A ground-state bootstrap for a spin-½ chain with YXY, XZ and ZX terms

Each site n ∈ ℤ has a spin ½, with Pauli matrices Xₙ, Yₙ, Zₙ, and

H = Σₙ [YₙXₙ₊₁Yₙ₊₂ − 0.5 (XₙZₙ₊₁ + ZₙXₙ₊₁)].

Without a trial state, bound ⟨YₙXₙ₊₁Yₙ₊₂⟩ and the energy per site, e, in every translation-invariant ground state.

Bounds are rounded outwards (lower ones down, upper ones up). Widths and percentages come from the printed bounds.

A ground state is stationary and no local operator A can lower its energy, so ⟨[H, A]⟩ = 0 and ⟨A†[H, A]⟩ ≥ 0. Here

[H, Xₙ] = 2i(−0.5Xₙ₋₁Yₙ − 0.5YₙXₙ₊₁ − Yₙ₋₂Xₙ₋₁Zₙ − ZₙXₙ₊₁Yₙ₊₂),
[H, Yₙ] = 2i(0.5Xₙ₋₁Xₙ − 0.5Zₙ₋₁Zₙ + 0.5XₙXₙ₊₁ − 0.5ZₙZₙ₊₁ + Yₙ₋₁ZₙYₙ₊₁),
[H, Zₙ] = 2i(0.5Zₙ₋₁Yₙ + 0.5YₙZₙ₊₁ + Yₙ₋₂Xₙ₋₁Xₙ − Yₙ₋₁YₙYₙ₊₁ + XₙXₙ₊₁Yₙ₊₂).

A semidefinite program over locally translation-invariant density matrices on four spins gives only ⟨YₙXₙ₊₁Yₙ₊₂⟩ ≤ 1. Each line adds one equation, or the real part of one inequality, rescaled and with its strings translated to the origin. It was picked for its gain and brevity, from up to 12 violated ones tried at that step. Its value at the previous optimum and the program's new bound follow.
- A = Y₂ − 3iX₁X₂: ⟨10X₁Z₂ − 3Y₁Y₂ + 10Z₁X₂ − 3X₁X₃ − 37Y₁X₂Y₃ − 6Z₁Y₂Y₃⟩ ≥ 3 (was −37.00), and now ⟨YₙXₙ₊₁Yₙ₊₂⟩ ≤ 0.258.
- A = 2X₁ + Z₂ + iY₁X₂: ⟨X₁Z₂ + Y₁Y₂ + 2Z₁X₂ − X₁X₃ − 6Y₁X₂Y₃ + 2Z₁Y₂Y₃ + Y₁X₃Y₄⟩ ≥ 1 (was −0.62), and now ⟨YₙXₙ₊₁Yₙ₊₂⟩ ≤ 0.203.
- A = 2Z₁ − iY₁Z₂: ⟨7X₁Z₂ + 5Z₁X₂ − 4Z₁Z₃ − 28Y₁X₂Y₃ − 8Z₁Y₂Y₃⟩ ≥ 4 (was 1.02), and now ⟨YₙXₙ₊₁Yₙ₊₂⟩ ≤ 0.149.
- A = Y₁Z₂: ⟨Z₁ + 2Y₁Y₂ − X₁X₂Z₃ − Y₁Y₂Z₃ + Z₁Z₂Z₃ − 2Y₁X₂X₃Y₄⟩ = 0 (was 1.30), and now ⟨YₙXₙ₊₁Yₙ₊₂⟩ ≤ 0.119.

Starting afresh from e ≤ 1.187:
- A = Y₁ + Y₂ − 2iX₁X₂: ⟨7X₁Z₂ − 4Y₁Y₂ + 7Z₁X₂ − 4X₁X₃ − 18Y₁X₂Y₃ − 4Y₁Y₂Z₃ − 4Z₁Y₂Y₃⟩ ≥ 4 (was −24.87), and now e ≤ 0.138.
- A = 2X₁ + 2Z₂ + X₁Z₂: ⟨5X₁Z₂ + 4Y₁Y₂ + 4Z₁X₂ − 4Y₁Y₃ + 2X₁X₂Z₃ + 2X₁Z₂Z₃ − 23Y₁X₂Y₃ + 8Z₁Y₂Y₃ − 4X₁Y₂X₃Y₄ − 4Y₁X₂Y₃Z₄⟩ ≥ 0 (was −10.48), and now e ≤ 0.077.
- A = 2Y₁ + iZ₁Z₂: ⟨5X₁Z₂ − 2Y₁Y₂ + 5Z₁X₂ − 2Z₁Z₃ − 6Y₁X₂Y₃⟩ ≥ 2 (was −1.18), and now e ≤ 0.003.
No short condition was found that clearly improves ⟨YₙXₙ₊₁Yₙ₊₂⟩ ≥ −1.

The state may be averaged over complex conjugation and over the Pauli strings that commute with H, which settles many equations. With the remaining ones that fit the window (for single strings A within it), and the inequalities of all A on k adjacent spins, the bounds are as follows. Widths are those of e, relative to the estimate |e| ≈ 1.08814 from the trial state below.

spins | k | equations | ⟨YₙXₙ₊₁Yₙ₊₂⟩ | e | width / |e| | time
3 | 1 | 1 | −1 to 0.234 | −1.344 to 0.001 | 124% | 0.05 s
4 | 2 | 6 | −1 to 0.021 | −1.187 to −0.304 | 81% | 0.08 s
5 | 3 | 28 | −0.959 to −0.229 | −1.169 to −0.705 | 43% | 1 s
6 | 3 | 120 | −0.935 to −0.296 | −1.106 to −0.744 | 33% | 26 s

A matrix-product state of bond dimension 32 has ⟨YₙXₙ₊₁Yₙ₊₂⟩ = −0.8992 and proves e ≤ −1.08814. On five spins:

conditions | ⟨YₙXₙ₊₁Yₙ₊₂⟩
equations only | −0.959 to 0.959
equations, k = 1 | −0.959 to 0.168
equations, k = 2 | −0.959 to 0.002
equations, k = 3 | −0.959 to −0.229
e ≤ −1.08814 only | −0.984 to −0.562
equations, k = 3, e ≤ −1.08814 | −0.936 to −0.660

The interval from commutators, of width 0.730, is 1.7 times wider than the one from the trial energy, of width 0.422. On five spins positivity alone gives e ≥ −1.169, and commutators add nothing to these digits. Without a trial state, the best bounds are −0.935 ≤ ⟨YₙXₙ₊₁Yₙ₊₂⟩ ≤ −0.296 and −1.106 ≤ e ≤ −0.744. They come from the first table's row for six spins. The programs' certificates are not printed.